The best shape of cluster for the Hubbard model on the honeycomb lattice at n = 1/3

Spin-½ electrons move on an infinite two-dimensional lattice with sites A and B in each cell. Each cell's bonds, with the far end's cell offset in brackets, are A–B, B–A(1,0), B–A(0,1). Each site has three bonds.

  H = −Σ_bonds t T_ij + Σ_sites U d_i,

with T_ij = Σ_σ (c†_iσ c_jσ + h.c.), n_i = n_i↑ + n_i↓ and d_i = n_i↑ n_i↓. Here t = 1 and U = 4. There are n = 1/3 electrons per site, or 2/3 per cell, and e is the ground-state energy per site.

Which of these clusters of seven sites gives the highest lower bound on e? Sites are named by position, so B10 is site B of cell (1,0).
  (a) A00 B00 A01 B01 A10 A11 B11
  (b) A00 B00 A01 B01 B10 A11 A20
  (c) A01 B01 B10 A11 B11 A12 A20
  (d) A00 B00 A01 B01 A02 A10 A11
  (e) A01 B01 A02 B02 B10 A11 A12
  (f) A01 B01 A02 B02 B10 A11 B11
  (g) A00 B00 A01 B01 A10 B10 A11

Bounds are rounded outwards (lower ones down, upper ones up). Gaps come from the printed numbers.

Averaging a ground state over the lattice's symmetries keeps its energy and gives equivalent terms equal means. All sites are equivalent. So if a cluster operator h has the same total coefficient, for each type of term, as one cell of H − μ Σ n_i, then 2e − (2/3)μ = ⟨h⟩, which is at least the lowest level λ of h over all sectors of particle number and Sᶻ. Each bound has its own best μ, and a cluster's means refer to a mixture of the lowest states of h with the right density. A cell has three bonds, so with the sites numbered as listed, equal weights are:
cluster | bonds | shape | weight of a bond | of a site
(a) | 12 23 25 34 46 67 | tree | 1/2 | 2/7
(b) | 12 23 34 46 56 57 | path | 1/2 | 2/7
(c) | 12 24 34 37 45 56 | tree | 1/2 | 2/7
(d) | 12 23 26 34 45 47 | tree | 1/2 | 2/7
(e) | 12 23 26 34 47 56 | tree | 1/2 | 2/7
(f) | 12 23 26 34 56 67 | tree | 1/2 | 2/7
(g) | 12 23 25 34 47 56 67 | 6-ring, one dangling site | 3/7 | 2/7

Upper bounds come from trial states. Uncorrelated sites, filled at random so as to minimize just the on-site terms, have energy 0. A Hartree–Fock state with no appreciable local spins and about equal densities on all sites gives e ≤ −0.7009. Separate strips holding 11/12 of the bonds, in matrix-product states of bond dimension 120, give e ≤ −0.7007. A gap is the distance from a lower bound to −0.7009, relative to the energy 0.7009 gained over the uncorrelated sites.

Each bound is at its best μ. N lists the particle numbers in one optimal mixture, with uncertified probabilities.
cluster | equal weights | optimized weights | gap | N | seconds
(a) | −0.9928 | −0.9105 | 30% | 2 (0.67), 3 (0.33) | 0.8
(b) | −0.9622 | −0.9168 | 31% | 2 (0.67), 3 (0.33) | 0.6
(c) | −0.9842 | −0.8975 | 28% | 2 (0.67), 3 (0.33) | 0.6
(d) | −1.0200 | −0.9021 | 29% | 2 (0.67), 3 (0.33) | 0.7
(e) | −0.9945 | −0.9060 | 29% | 2 (0.67), 3 (0.33) | 1
(f) | −1.0207 | −0.8956 | 28% | 2 (0.67), 3 (0.33) | 0.8
(g) | −0.9153 | −0.8853 | 26% | 2 (0.67), 3 (0.33) | 0.7

Cluster (g) is best either way. Here a cluster with more bonds always gives the better optimized bound. Reweighting helps (f) most, by 0.1251.

The weights of (b), at μ = −2.11, round to
  h = −0.53(T_12 + T_57)/2 − 1.06(T_23 + T_56)/2 − 1.41(T_34 + T_46)/2 + 0.51(d_1 + d_7)/2 + 1.98(d_2 + d_5)/2 + 3.46(d_3 + d_6)/2 + 2.05 d_4 + 0.29(n_1 + n_7)/2 + 1.12(n_2 + n_5)/2 + 1.79(n_3 + n_6)/2 + 1.02 n_4.
With 0, 1, 2, … electrons the lowest levels are about 0.00, −0.28, −0.427, −0.426, −0.35, −0.10, 0.26, 0.90, 1.64, 2.87, 4.47, 6.56, 9.13, 12.52, 16.44. The proved minimum gives e ≥ [−0.4274 − 2.11 × 2/3]/2 ≥ −0.9171. A separate certificate, not shown, has less rounded coefficients, and its own minimum over all particle numbers gives −0.9168.

The weights of (f), at μ = −1.76, round to
  h = −0.28 T_12 − 0.7 T_23 − 0.91 T_26 − 0.36 T_34 − 0.75(T_56 + T_67)/2 + 0.37 d_1 + 2.75 d_2 + 1.31 d_3 + 0.28 d_4 + 0.91(d_5 + d_7)/2 + 2.38 d_6 + 0.03 n_1 + 1.28 n_2 + 0.67 n_3 + 0.17 n_4 + 0.26(n_5 + n_7)/2 + 1.11 n_6.
The levels are about 0.00, −0.38, −0.618, −0.617, −0.577, −0.45, −0.16, 0.18, 0.71, 1.45, 2.33, 3.98, 6.22, 10.18, 15.04. The proved minimum gives e ≥ [−0.6183 − 1.76 × 2/3]/2 ≥ −0.8959. A separate certificate with less rounded coefficients gives −0.8956.

For (g), at μ = −1.48, h is the sum over rows of the coefficient times the average of the operators.
operators | equal share | mean at equal shares (uncertified) | optimized coefficient, rounded
T_ij, total −3:
  T_12 | 1/7 | 0.57 | −0.5
  T_23, T_25 | 2/7 | 0.74 | −1.06
  T_34, T_56 | 2/7 | 0.57 | −0.92
  T_47, T_67 | 2/7 | 0.64 | −0.52
d_i, total 8:
  d_1 | 1/7 | 0.002 | 0.53
  d_2 | 1/7 | 0.03 | 2.5
  d_3, d_5 | 2/7 | 0.01 | 2.63
  d_4, d_6 | 2/7 | 0.01 | 1.56
  d_7 | 1/7 | 0.01 | 0.78
n_i, total 2.96:
  n_1 | 1/7 | 0.18 | 0.23
  n_2 | 1/7 | 0.50 | 0.94
  n_3, n_5 | 2/7 | 0.33 | 0.98
  n_4, n_6 | 2/7 | 0.32 | 0.62
  n_7 | 1/7 | 0.36 | 0.19
The levels are about 0.00, −0.45, −0.784, −0.784, −0.72, −0.53, −0.22, 0.40, 1.25, 2.54, 3.98, 5.54, 7.45, 10.11, 13.92. The proved minimum gives e ≥ [−0.7840 − 1.48 × 2/3]/2 ≥ −0.8854. Keeping more decimals of the minimum gives −0.8853. Equal weights let ⟨n_2⟩ exceed ⟨n_1⟩ by 0.32, and the optimum brings both to about 0.33.

The gap 0.1844 of (g) splits among the terms of H by the difference of their uncertified means:
term | coefficient per site | mean in the bound | in the best trial state | part of the gap
T_ij | −1.5 | 0.6144 | 0.5414 | 0.1095
d_i | 4 | 0.0091 | 0.0278 | 0.0748
These approximate parts add up to 0.1843.

Two shapes can share H, each adding its own λ. Pairing (g) with (a), (b), (c), (d), (e) or (f) gains nothing at this precision.

Result: −0.8853 ≤ e ≤ −0.7009, a gap of 26%. The lower bound comes from cluster (g), as worked above.

With U set to zero, the optimized bounds become (a) −0.9763, (b) −0.9805, (c) −0.9641, (d) −0.9703, (e) −0.9719, (f) −0.9638 and (g) −0.9490, so the lead is unchanged.